Relaxation rate of a birth–death process with stimulated and spontaneous emission

A count n = 0, 1, 2, … rises by one at rate b(n) = 0.1n(n − 1) + (n + 1) (pairwise autocatalysis + stimulated and spontaneous emission) and falls by one at rate d(n) = 0.25n(n − 1) + n/(n + 4) (pairwise competition + Michaelis–Menten removal). Bound the generator's gap Δ, with no cut-off on n.

Bounds are rounded outwards (lower ones down, upper ones up), and the constant B in Hardy's inequality is rounded up. Percentages come from the printed bounds.

For any observable f, the differences f(n+1) − f(n) decay under a tridiagonal matrix whose row n is −d(n), a(n) = b(n) + d(n+1), −b(n+1). Constants drop out, so its lowest level is Δ. A positive trial vector with successive ratios v(n) gives Chen's Barta-type bound Δ ≥ inf κ(n), κ = a(n) − d(n)/v(n−1) − b(n+1)v(n).
With v = 1, κ = (3n³ + 17n² − 30n − 160)/[10(n + 4)(n + 5)], and runs −0.8, −17/30, −32/105, −1/35, 23/90, 49/90, …. Its least value is at n = 0, and gives no bound.

From π(n+1)/π(n) = b(n)/d(n+1), the equilibrium π runs 0.0045, 0.022, 0.054, 0.089, 0.117, 0.130, 0.129, 0.116, 0.096, 0.075, 0.056, 0.039, 0.027, 0.018, 0.011, 0.0071, 0.0043, 0.0026, …, with median 6. Hardy's inequality gives Δ ≥ 1/(4B), where B is the largest product of a tail's probability and the resistance Σ1/(πb) between it and the median. From the unrounded π, the largest on each side are 0.00446 × 257 for n ≤ 0 and 0.243 × 2.20 for n ≥ 9. So Δ ≥ 1/(4 × 1.15) ≥ 0.217.

To force κ ≥ x, take p(n) = b(n+1)v(n) from the pivots p(n) = a(n) − x − b(n)d(n)/p(n−1). Long values of b, d and a are shown to five digits, but used unrounded:
n | b | d | a | p at x = 0.68, rounded down | at 0.7, up
0 | 1 | 0 | 1.2 | 0.52 | 0.5
1 | 2 | 0.2 | 17/6 | 1.38 | 1.34
2 | 3.2 | 5/6 | 359/70 | 2.51 | 2.44
3 | 4.6 | 27/14 | 8.1 | 3.88 | 3.77
4 | 6.2 | 3.5 | 529/45 | 5.48 | 5.3
5 | 8 | 50/9 | 16.1 | 7.3 | 7.02
6 | 10 | 8.1 | 465/22 | 9.36 | 8.9
7 | 12.2 | 245/22 | 403/15 | 11.6 | 11
8 | 14.6 | 44/3 | 2164/65 | 14.1 | 13.2
9 | 17.2 | 243/13 | 2829/70 | 16.9 | 15.4
10 | 20 | 325/14 | 1447/30 | 20 | 17.4
11 | 23 | 847/30 | 56.75 | 23.6 | 18.8
12 | 26.2 | 33.75 | 5607/85 | 27.8 | 18.3
13 | 29.6 | 676/17 | 6829/90 | 32.8 | 10.9
14 | 33.2 | 833/18 | 86.489 | 38.9 | −55.1
15 | 37 | 2025/38 | 97.8 | – | –
As p(14) ≥ b(15), continue with v = 1. Then κ(15 + j) − 0.68 ≥ (15j³ + 726j² + 11199j + 53780)/[50(j + 19)(j + 20)] ≥ 0, so Δ ≥ 0.68. The pivot −55.1 shows that a finite block has a level at or below 0.7, so Δ ≤ 0.7.

The same two tests, with x optimized:
pivots kept | tail v | Δ ≥ | Δ ≤ | width over the best upper bound | seconds
4 | 1 | none | 0.843 | – | 0.1
8 | 1 | 0.506 | 0.744 | 35% | 0.09
12 | 1 | 0.675 | 0.705 | 4.4% | 0.1
15 | 1 | 0.6874 | 0.6937 | 0.91% | 0.1
19 | 1 | 0.68938 | 0.69008 | 0.10% | 0.1
23 | 1 | 0.689540 | 0.689602 | 0.0090% | 0.09
27 | 1 | 0.689550 | 0.689556 | <0.001% | 0.1

So 0.689550 ≤ Δ ≤ 0.689556, a width of under 0.001% of the upper bound. Hardy reaches 31% of that bound. The test function n has ⟨b⟩/Var n ≈ 12.15/10.23, about 1.72 times that bound (uncertified).